The spinless Salpeter equation for a particle of mass 5 in a sum of two powers

In the continuum in three dimensions (ħ = c = 1), H = √(p² + 25) + V(r), with V = r⁴ + 15√r. Bound the lowest level E for ℓ = 0, 1 and 2. Gaps are relative to the kinetic energy, without the rest mass.

Bounds are rounded outwards (lower ones down, upper ones up). Gaps and other percentages come from the printed numbers.

Two local substitutes for the root give lower bounds. One is Herbst's inequality, which in the sector ℓ is |p| ≥ C/r with C = 2Γ(ℓ/2 + 1)²/Γ(ℓ/2 + ½)². It's applied after √(p² + 25) ≥ s|p| + 5√(1 − s²) for any s in [0, 1]. The other uses that the square root is operator monotone: for any φ(r), 25 + p² ≥ M = 25 + φ′ + (2ℓ + 2)φ/r − φ², so H ≥ V + √M if M ≥ 0. From above, the root lies below each tangent (25 + p² + μ²)/(2μ), which gives a Schrödinger operator, and Ritz's method can take it exactly in momentum space. All bounds are proved in interval arithmetic. Brackets show the gap to the best bound on the other side.

For ℓ = 0, where the kinetic energy is about 2.28 (uncertified):
- With C = 2/π and s = 0.66, V + 0.66C/r ≥ 8.609, with its minimum at r ≈ 0.15, and the mass adds about 3.756, so E ≥ 12.36 (95%).
- φ = 5r/(0.05 + r) gives M = 25 + 15/(0.05 + r) − 5r/(0.05 + r)² − 25r²/(0.05 + r)² and E ≥ 13.97 (25%), tightest at r ≈ 0.18.
- φ = 2.6r/(0.05 + r) + 3.31r/(0.25 + r²) gives M = 25 + 7.8/(0.05 + r) + 9.93/(0.25 + r²) − 2.6r/(0.05 + r)² − 6.76r²/(0.05 + r)² − 17.212r²/((0.05 + r)(0.25 + r²)) − 17.5761r²/(0.25 + r²)² and E ≥ 14.41 (5.5%), tightest at r ≈ 0.10 and 0.33.
- The best φ solves a Klein–Gordon problem: a validated node count shows 25 + p² ≥ max(14.474 − V, 0)², so E ≥ 14.474 (2.7%).
- The nonrelativistic tangent μ = 5 adds 5 to the level of p²/10 + V, at most 10.1194, so E ≤ 15.120 (28%).
- The tangent μ = 7.3 adds about 5.3623 to the level of p²/14.6 + V, at most 9.3728, so E ≤ 14.736 (11%).
- The radial function e^(−5.9r) has ⟨V⟩ ≈ 7.2746 and ⟨p²⟩ = 34.81, so Jensen's inequality would put its kinetic term below 7.7337. Its momentum density, ∝ p²/(p² + 34.81)⁴, gives about 7.3338, so E ≤ 14.609 (5.9%).
- Polynomials of 4, 6 and 8 terms times e^(−12r) give E ≤ 14.53656, 14.53587 and 14.53587 (1.2 s).
So 14.474 ≤ E ≤ 14.53587, a gap of 2.7%. The last Ritz step gained under 0.1% of that.

For ℓ = 1, where the kinetic energy is about 2.94 (uncertified):
- With C = π/2 and s = 0.74, V + 0.74C/r ≥ 12.092, with its minimum at r ≈ 0.29, and the mass adds about 3.363, so E ≥ 15.45 (51%).
- φ = 5r/√(0.01 + r²) gives M = 25 + 25/√(0.01 + r²) − 25r²/(0.01 + r²) − 5r²/(0.01 + r²)^(3/2) and E ≥ 16.42 (18%), tightest at r ≈ 0.29.
- φ = 4r/√(0.01 + r²) + 11r e^(−2r) gives M = 25 + 20/√(0.01 + r²) − 16r²/(0.01 + r²) − 4r²/(0.01 + r²)^(3/2) + 55e^(−2r) − 22r e^(−2r) − 88r²e^(−2r)/√(0.01 + r²) − 121r²e^(−4r) and E ≥ 16.63 (11%), tightest at r ≈ 0.38.
- The best φ gives E ≥ 16.924 (1.3%).
- The nonrelativistic tangent μ = 5 adds 5 to the level of p²/10 + V, at most 12.7568, so E ≤ 17.757 (28%).
- The tangent μ = 7.9 adds about 5.5323 to the level of p²/15.8 + V, at most 11.6044, so E ≤ 17.137 (7.2%).
- The radial function r e^(−6.7r) has ⟨V⟩ ≈ 8.9890 and ⟨p²⟩ = 44.89, so Jensen's inequality would put its kinetic term below 8.3601. Its momentum density, ∝ p⁴/(p² + 44.89)⁶, gives about 8.0366, so E ≤ 17.026 (3.5%).
- Polynomials of 4, 6 and 8 terms times r e^(−10r) give E ≤ 16.96109, 16.96104 and 16.96104 (1.2 s).
So 16.924 ≤ E ≤ 16.96104, a gap of 1.3%. The last Ritz step gained under 0.1% of that.

For ℓ = 2, where the kinetic energy is about 3.51 (uncertified):
- With C = 8/π and s = 0.79, V + 0.79C/r ≥ 14.539, with its minimum at r ≈ 0.41, and the mass adds about 3.066, so E ≥ 17.60 (35%).
- φ = 16/(2 + r) gives M = 25 + 96/(r(2 + r)) − 272/(2 + r)² and E ≥ 18.27 (16%), tightest at r ≈ 0.46.
- φ = 2.8/(2 + r) + 18.16r e^(−r) gives M = 25 + 16.8/(r(2 + r)) − 10.64/(2 + r)² + 127.12e^(−r) − 18.16r e^(−r) − 101.696r e^(−r)/(2 + r) − 329.7856r²e^(−2r) and E ≥ 18.769 (1.5%), tightest at r ≈ 0.24 and 0.55.
- The best φ gives E ≥ 18.793 (0.77%).
- The nonrelativistic tangent μ = 5 adds 5 to the level of p²/10 + V, at most 14.8498, so E ≤ 19.850 (30%).
- The tangent μ = 8.5 adds about 5.7206 to the level of p²/17 + V, at most 13.2586, so E ≤ 18.980 (5.3%).
- The radial function r² e^(−7.3r) has ⟨V⟩ ≈ 10.3136 and ⟨p²⟩ = 53.29, so Jensen's inequality would put its kinetic term below 8.8482. Its momentum density, ∝ p⁶/(p² + 53.29)⁸, gives about 8.5698, so E ≤ 18.884 (2.6%).
- Polynomials of 4, 6 and 8 terms times r² e^(−10r) give E ≤ 18.82000, 18.81993 and 18.81993 (1.5 s).
So 18.793 ≤ E ≤ 18.81993, a gap of 0.77%. The last Ritz step gained under 0.1% of that.

The step from ℓ = 0 to ℓ = 1 is therefore between 2.388 and 2.488.